Spin-3/2 Ising model on the stacked triangular lattice, with J₁, J₂, J₃, h and D

The infinite stacked triangular lattice consists of the integer points (x, y, z), with metric R² = x² + xy + y² + 2z². Each site has a doubled spin S = ±1 or ±3, and H = Σ J SᵢSⱼ + Σ D Sᵢ² − Σ h Sᵢ, counting each pair once, with couplings labelled by symmetry class.

class | R² | example | pairs per site
1 | 1 | (0,0,0) to (1,0,0) | 3
2 | 2 | (0,0,0) to (0,0,1) | 1
3 | 3 | (0,0,0) to (1,0,1), Δz = ±1 | 6

Bound the ground-state energy per site, E₀, for (J₁, J₂, J₃, h, D) = (4, 1, −2, 7, 5), (3, 2, −1, 2, 8), (10, 5, 4, 250, 13) and (5, 2, 1, 17, 3).

With spatial averages M = ⟨S⟩, Q = ⟨S²⟩ and C = ⟨SᵢSⱼ⟩, the energy per site is E = 3J₁C₁ + J₂C₂ + 6J₃C₃ − hM + DQ. An inequality that holds in every state of a small cluster can be averaged over all the cluster's symmetry images. That makes it a linear constraint on these moments in any configuration, periodic or not. Below, a, b, c, … are the values on a cluster's sites, in order, and brackets give the classes of their pairs. Each step adds a constraint that the last optimum violates, and minimizes E again. The steps were picked from a wider search, with the final certificate known.

For (4, 1, −2, 7, 5), E = −7M + 5Q + 12C₁ + C₂ − 12C₃. Term by term, E ≥ −241 at the moments (M, Q, C₁, C₂, C₃) = (3, 1, −9, −9, 9).
On the site a (0,0,0), ⟨(a−2)²⟩ = 4 − 4M + Q ≥ 1, as the sum is odd, so L₁ = 3 − 4M + Q ≥ 0. It was −8 at the last optimum; now linear programming gives E ≥ −227 at (1, 1, −9, −9, 9).
On (0,0,0), (1,0,0) [in class 1], (a+b−1)² ≥ 1 gives L₂ = −2M + Q + C₁ ≥ 0. It was −10; now E ≥ −189 at (−3, 3, −9, −9, 9).
On (0,0,0), (1,0,1) [in class 3], (a−b+1)² ≥ 1 gives L₃ = Q − C₃ ≥ 0. It was −6; now E ≥ −180 at (0, 9, −9, −9, 9).
On the triangle a (0,0,0), b (0,1,0), c (1,0,1) [ab in class 1; ac, bc in 3], (a+b−c)² ≥ 1 gives L₄ = −1 + 3Q + 2C₁ − 4C₃ ≥ 0. It was −28; now E ≥ −96 at (0, 9, −9, −9, 2).
On (0,0,0), (1,0,0), (0,1,0) [all pairs in class 1], (a+b+c−2)² ≥ 1 gives L₅ = 1 − 4M + Q + 2C₁ ≥ 0. It was −8; now E ≥ −82 at (−2, 9, −9, −9, 2).
On the sites of L₅, (a+b+c)² ≥ 1 gives L₆ = −1 + 3Q + 6C₁ ≥ 0. It was −28; now E ≥ −211/3 at (1/3, 9, −13/3, −9, 13/3).
On (0,0,0), (0,0,1) [in class 2], (a+b−1)² ≥ 1 gives L₇ = −2M + Q + C₂ ≥ 0. It was −2/3; now E ≥ −209/3 at (1/3, 9, −13/3, −25/3, 13/3).
On the sites of L₄, ab − ac − bc ≥ −9 in all 4³ states, so L₈ = 9 + C₁ − 2C₃ ≥ 0. It was −4; now E ≥ −145/3 at (1/3, 19/3, −3, −17/3, 3).
The certificate is E + 145/3 = (1/3)L₄ + (5/4)L₅ + (7/12)L₆ + L₇ + (16/3)L₈, in which no term is negative. From above, a search of periodic cells suggests S = −3 where 2x − 2y + 3z ≡ 0, 1 mod 6; S = +3 for 3, 4; otherwise S = +1 (6-site cell). Per cell SᵢSⱼ sums to −54 over 18, −34 over 6 and 108 over 36 pairs, which matches the optimum, so E₀ = −145/3.
Relative to the ordering energy (a uniformly random configuration’s energy minus this one’s), 25 + 145/3 = 220/3, the gap went 263%, 244%, 192%, 180%, 65%, 46%, 30%, 29%, 0, and dropping one constraint reopens it to 3.6% (L₄), 10% (L₅), 25% (L₆), 4.5% (L₇) or 29% (L₈). For general couplings the multipliers are (2D − 3J₁ − 2J₂ − 3J₃)/6 on L₄, (h − 2J₂)/4 on L₅, (6J₁ + 2J₂ + 6J₃ − h)/12 on L₆, J₂ on L₇ and (3J₁ + 2J₂ − 6J₃ − 2D)/3 on L₈. Varying J₂ alone, the proof holds for 0 ≤ J₂ ≤ 2.

For (3, 2, −1, 2, 8), E = −2M + 8Q + 9C₁ + 2C₂ − 6C₃. With L₁ to L₈, E ≥ −29/3 at (−4/3, 19/3, −3, −9, 3).
On the sites of L₇, (a+b+1)² ≥ 1 gives L₉ = 2M + Q + C₂ ≥ 0. It was −16/3; now E ≥ −7 at (0, 19/3, −3, −19/3, 3).
The certificate is E + 7 = L₄ + L₆ + (3/2)L₇ + L₈ + (1/2)L₉. Take S = −1 where 2x − 2y + 3z ≡ 0 mod 6; S = +1 for 3; S = −3 for 4, 5; otherwise S = +3 (6-site cell). Per cell SᵢSⱼ sums to −54 over 18, −38 over 6 and 108 over 36 pairs, which matches the optimum, so E₀ = −7.
Relative to the ordering energy, 40 + 7 = 47, the gap went 5.7%, 0, and dropping one constraint reopens it to 17% (L₄), 43% (L₆), 4.3% (L₇), 8.5% (L₈) or 5.7% (L₉). The simpler choice of S = −3 where y + z ≡ 0 mod 2; otherwise S = +3 (2-site cell) has moments (0, 9, −3, −9, 3), so the certificate's nonzero terms are L₄ = 8 and L₆ = 8, and it lies 8 + 8 = 16 above the lower bound.

For (10, 5, 4, 250, 13), E = −250M + 13Q + 30C₁ + 5C₂ + 24C₃. With L₁ to L₉, E ≥ −834 at (3, 9, 1, −3, −9).
On the sites of L₂, −3a − 3b + ab ≥ −9 in all 4² states, so L₁₀ = 9 − 6M + C₁ ≥ 0. It was −8; now E ≥ −594 at (3, 9, 9, −3, −9).
On the sites of L₃, −3a − 3b + ab ≥ −9 in all 4² states, so L₁₁ = 9 − 6M + C₃ ≥ 0. It was −18; now E ≥ −330 at (1, 9, −3, −7, −3).
On a (0,0,0), b (1,0,0), c (0,1,0), d (0,0,1), e (1,0,1), f (0,1,1) [ab, ac, bc, de, df, ef in 1; ad, be, cf in 2; ae, af, bd, bf, cd, ce in 3], ⟨(a+b+c+d+e+f−7)²⟩ = 49 − 84M + 6Q + 12C₁ + 6C₂ + 12C₃ ≥ 1, so L₁₂ = 8 − 14M + Q + 2C₁ + C₂ + 2C₃ ≥ 0. It was −16; now E ≥ −830/3 at (5/3, 11/3, 1, 23/3, 1).
On the sites of L₅, (a+b+c−4)² ≥ 1 gives L₁₃ = 5 − 8M + Q + 2C₁ ≥ 0. It was −8/3; now E ≥ −258 at (2, 5, 3, 3, 3).
On the sites of L₁₂, ⟨(a+b+c+d+e+f−9)²⟩ = 81 − 108M + 6Q + 12C₁ + 6C₂ + 12C₃ ≥ 1, so L₁₄ = 40 − 54M + 3Q + 6C₁ + 3C₂ + 6C₃ ≥ 0. It was −8; now E ≥ −758/3 at (4/3, 23/3, −1, 7, −1).
The certificate is E + 758/3 = 4L₁₀ + 14L₁₁ + 3L₁₂ + 8L₁₃ + (2/3)L₁₄. Take S = −3 where 2x − 2y + 3z ≡ 0 mod 6; S = −1 for 3; otherwise S = +3 (6-site cell). Per cell SᵢSⱼ sums to −18 over 18, 42 over 6 and −36 over 36 pairs, which matches the optimum, so E₀ = −758/3.
Relative to the ordering energy, 65 + 758/3 = 953/3, the gap went 183%, 107%, 24%, 7.6%, 1.7%, 0, and dropping one constraint reopens it to 0.84% (L₁₀), 4.8% (L₁₁), 1.3% (L₁₂), 5.5% (L₁₃) or 1.7% (L₁₄). As C₃ = −1 + L₁₁ + (3/2)L₁₂ − (1/2)L₁₄, any configuration within ε of E₀ has −1 − (3/4)ε ≤ C₃ ≤ −1 + (1/2)ε.

For (5, 2, 1, 17, 3), E = −17M + 3Q + 15C₁ + 2C₂ + 6C₃. With L₁ to L₁₄, E ≥ −171/2 at (−7/6, 9, −13/3, −20/3, −9).
On the sites of L₅, ab + ac + bc ≥ −9 in all 4³ states, so L₁₅ = 3 + C₁ ≥ 0. It was −4/3; now E ≥ −215/3 at (−1, 19/3, −3, −13/3, −9).
On the sites of L₄, (a+b+c−2)² ≥ 1 gives L₁₆ = 3 − 12M + 3Q + 2C₁ + 4C₃ ≥ 0. It was −8; now E ≥ −69 at (−1, 9, −3, −7, −9).
On the tetrahedron a (0,0,0), b (0,1,0), c (0,0,1), d (1,0,1), add these lines, whose means follow the arrows:
  −6(a + c) − 12(b + d) → −36M
  3(b² + d²) → 6Q
  4(ab + cd) → 8C₁
  2ac → 2C₂
  8bd + 4(ad + bc) → 16C₃
Over 4⁴ states the least sum is −36, so L₁₇ = 18 − 18M + 3Q + 4C₁ + C₂ + 8C₃ ≥ 0. It was −28; now E ≥ −570/11 at (−4/11, 9, −3, −91/11, −43/11).
On the sites of L₁₂, ⟨(a+b+c+d+e+f−3)²⟩ = 9 − 36M + 6Q + 12C₁ + 6C₂ + 12C₃ ≥ 1, so L₁₈ = 4 − 18M + 3Q + 6C₁ + 3C₂ + 6C₃ ≥ 0. It was −316/11; now E ≥ −112/3 at (2/3, 23/3, −3, 7, −3).
The certificate is E + 112/3 = (1/8)L₅ + 10L₁₅ + (1/8)L₁₆ + (1/4)L₁₇ + (7/12)L₁₈. Take S = +1 where 2x − 2y + 3z ≡ 0 mod 6; S = −3 for 2, 5; otherwise S = +3 (6-site cell). Per cell SᵢSⱼ sums to −54 over 18, 42 over 6 and −108 over 36 pairs, which matches the optimum, so E₀ = −112/3.
Relative to the ordering energy, 15 + 112/3 = 157/3, the gap went 92%, 66%, 61%, 28%, 0, and dropping one constraint reopens it to 0.064% (L₅), 25% (L₁₅), 0.21% (L₁₆), 4.5% (L₁₇) or 28% (L₁₈). For general couplings the multipliers are (5h − 6J₂ − 36J₃ − 12D)/8 on L₅, 3J₁ + 6J₃ − h + 2D on L₁₅, (2J₂ + 12J₃ − 3h + 12D)/8 on L₁₆, (h − 2J₂ − 4D)/4 on L₁₇ and (6J₂ − h + 4D)/12 on L₁₈. Varying h alone, the proof holds for 84/5 ≤ h ≤ 52/3.

The searches whose results were kept took 0.5 s.